A Peierls distortion of the t–J model on the comb at n = 3/4

Spin-½ electrons move on an infinite one-dimensional lattice with sites A, B, C and D in each cell, and the operators c are projected so that no site is doubly occupied. Each cell's bonds, with the far end's cell offset in brackets, are of two types:
  α (backbone): A–C, C–A(1), with t = 1, J = 1
  β (teeth): A–B, C–D, with t = 1.5, J = 2.25
Coordination numbers are 3 for A and C, and 1 for B and D.

  H = Σ_bonds [−t T_ij + J(S_i·S_j − (1/4) n_i n_j)],

with T_ij = Σ_σ (c†_iσ c_jσ + h.c.), n_i = n_i↑ + n_i↓ and S_i the spin at i. There are n = 3/4 electrons per site, or 3 per cell, and e is the ground-state energy per site. A static distortion multiplies t by 1 + u on A–C, and by 1 − u on C–A(1), at an elastic cost Ku² per site, with |u| ≤ 1. For which K does the minimum of Φ = e(u) + Ku² provably lie at u ≠ 0, and where?

Bounds on e, Φ and |u| are rounded outwards (lower ones down, upper ones up), and the limits on K down. Gaps come from the printed numbers.

Lower bounds come from Anderson's argument. In a symmetry-averaged state equivalent terms have equal means, so one cell of H − μ Σ n_i has the same mean as any cluster operator h with the same total coefficient for each type of term. That mean is at least the lowest level of h over all particle numbers. The equivalent sites are A ~ C and B ~ D. At u ≠ 0 only the symmetries that keep the distortion count, so some types split. The coefficients are optimized on the sites A0 B0 C0 D0 A1, and then on A0 C0 D0 A1 B1 C1 D1 A2 B2 C2, there with T_ij and S_i·S_j allowed on further pairs, in 8 s a point. Sites are named by position, so B1 is site B of cell 1. Upper bounds are from matrix-product states of bond dimension up to 56. The gap between the two is given relative to the energy 0.9403 that the undistorted trial state gains over uncorrelated sites, filled at random. At u = 0 these have energy −0.2285.

At u = 0, with sites numbered from 1 as listed, the coefficients on five sites, at μ = −0.51, round to
  h = −1.67 T_13 − 0.33 T_35 − 1.69 T_12 − 1.31 T_34 + 1.14 S_1·S_3 + 0.86 S_3·S_5 + 2.34 S_1·S_2 + 2.16 S_3·S_4 − 0.84 n_1 n_3 + 0.34 n_3 n_5 − 0.65 n_1 n_2 − 0.475 n_3 n_4 + 0.97 n_1 + 0.41 n_3 − 0.36 n_5 + 0.73 n_2 + 0.29 n_4.
With 0, 1, 2, … electrons the lowest levels are about 0.00, −1.94, −3.09, −3.356, −3.358, −3.10. The proved minimum gives e ≥ [−3.3577 − 0.51 × 3]/4 ≥ −1.2220. A separate certificate, not shown, has less rounded coefficients, and its own minimum over all particle numbers gives −1.2219.

At u = 0.5, the coefficients on five sites, at μ = −0.51, round to
  h = −1.5 T_13 − 0.5 T_35 − 1.57 T_12 − 1.43 T_34 + S_1·S_3 + S_3·S_5 + 2.34 S_1·S_2 + 2.16 S_3·S_4 − 0.25 n_1 n_3 − 0.25 n_3 n_5 − 0.43 n_1 n_2 − 0.695 n_3 n_4 + 0.43 n_1 + 0.53 n_3 + 0.06 n_5 + 0.68 n_2 + 0.34 n_4.
The levels are about 0.00, −1.98, −3.10, −3.361, −3.365, −3.11. The proved minimum gives e ≥ [−3.3648 − 0.51 × 3]/4 = −1.2237. A separate certificate with less rounded coefficients gives −1.2234.

The table's other lower bounds, including all those on 10 sites, come from separate certificates that are not shown. Unless stated otherwise, what follows uses the better lower bound in each row.
u | lower bound, 5 sites | lower bound, 10 sites | upper bound | gap
0 | −1.2219 | −1.1748 | −1.1688 | 0.64%
0.1 | −1.2335 | −1.1768 | – | –
0.2 | −1.2297 | −1.1783 | −1.1714 | 0.73%
0.3 | −1.2268 | −1.1810 | −1.1747 | 0.67%
0.4 | −1.2246 | −1.1851 | −1.1797 | 0.57%
0.5 | −1.2234 | −1.1906 | −1.1865 | 0.44%
0.6 | −1.2236 | −1.1979 | −1.1951 | 0.30%
0.8 | −1.2303 | −1.2185 | −1.2175 | 0.11%
1 | −1.2518 | −1.2463 | – | –

The lattice distorts if some trial state has Φ below the lower bound at u = 0:
  u = 0.2: −1.1714 is too high
  u = 0.3: −1.1747 is too high
  u = 0.4: (−1.1748 + 1.1797)/0.4² proves it for K < 0.030
  u = 0.5: (−1.1748 + 1.1865)/0.5² proves it for K < 0.046
  u = 0.6: (−1.1748 + 1.1951)/0.6² proves it for K < 0.056
  u = 0.8: (−1.1748 + 1.2175)/0.8² proves it for K < 0.066
So u ≠ 0 for every K < 0.066. The bound from five sites would prove nothing. If the trial energy at u = 0 were exact, the limit would be 0.076.

A symmetry reverses u, and e is concave in u since H is linear in it. So between grid points e lies above the chords of the lower bounds. At K = 0.053 the best trial state has Φ ≤ −1.2175 + 0.053 × 0.8² ≤ −1.1835.
range of u | slope of the chord | Φ is at least | verdict
0 to 0.1 | −0.02 | −1.1763 | excluded
0.1 to 0.2 | −0.015 | −1.1764 | excluded
0.2 to 0.3 | −0.027 | −1.1764 | excluded
0.3 to 0.4 | −0.041 | −1.1767 | excluded
0.4 to 0.5 | −0.055 | −1.1774 | excluded
0.5 to 0.6 | −0.073 | −1.1789 | excluded
0.6 to 0.8 | −0.103 | −1.1846 | possible
0.8 to 1 | −0.139 | −1.1933 | possible
Solving for the crossings, and rounding outwards, leaves 0.74 ≤ |u| ≤ 1.

At K = 0.037, u = 0.8 gives Φ ≤ −1.1938, which leaves 0.77 ≤ |u| ≤ 1. At K = 0.1, u = 0 gives Φ ≤ −1.1688, which leaves |u| ≤ 0.42. At K = 0.3, u = 0 gives Φ ≤ −1.1688, which leaves |u| ≤ 0.18.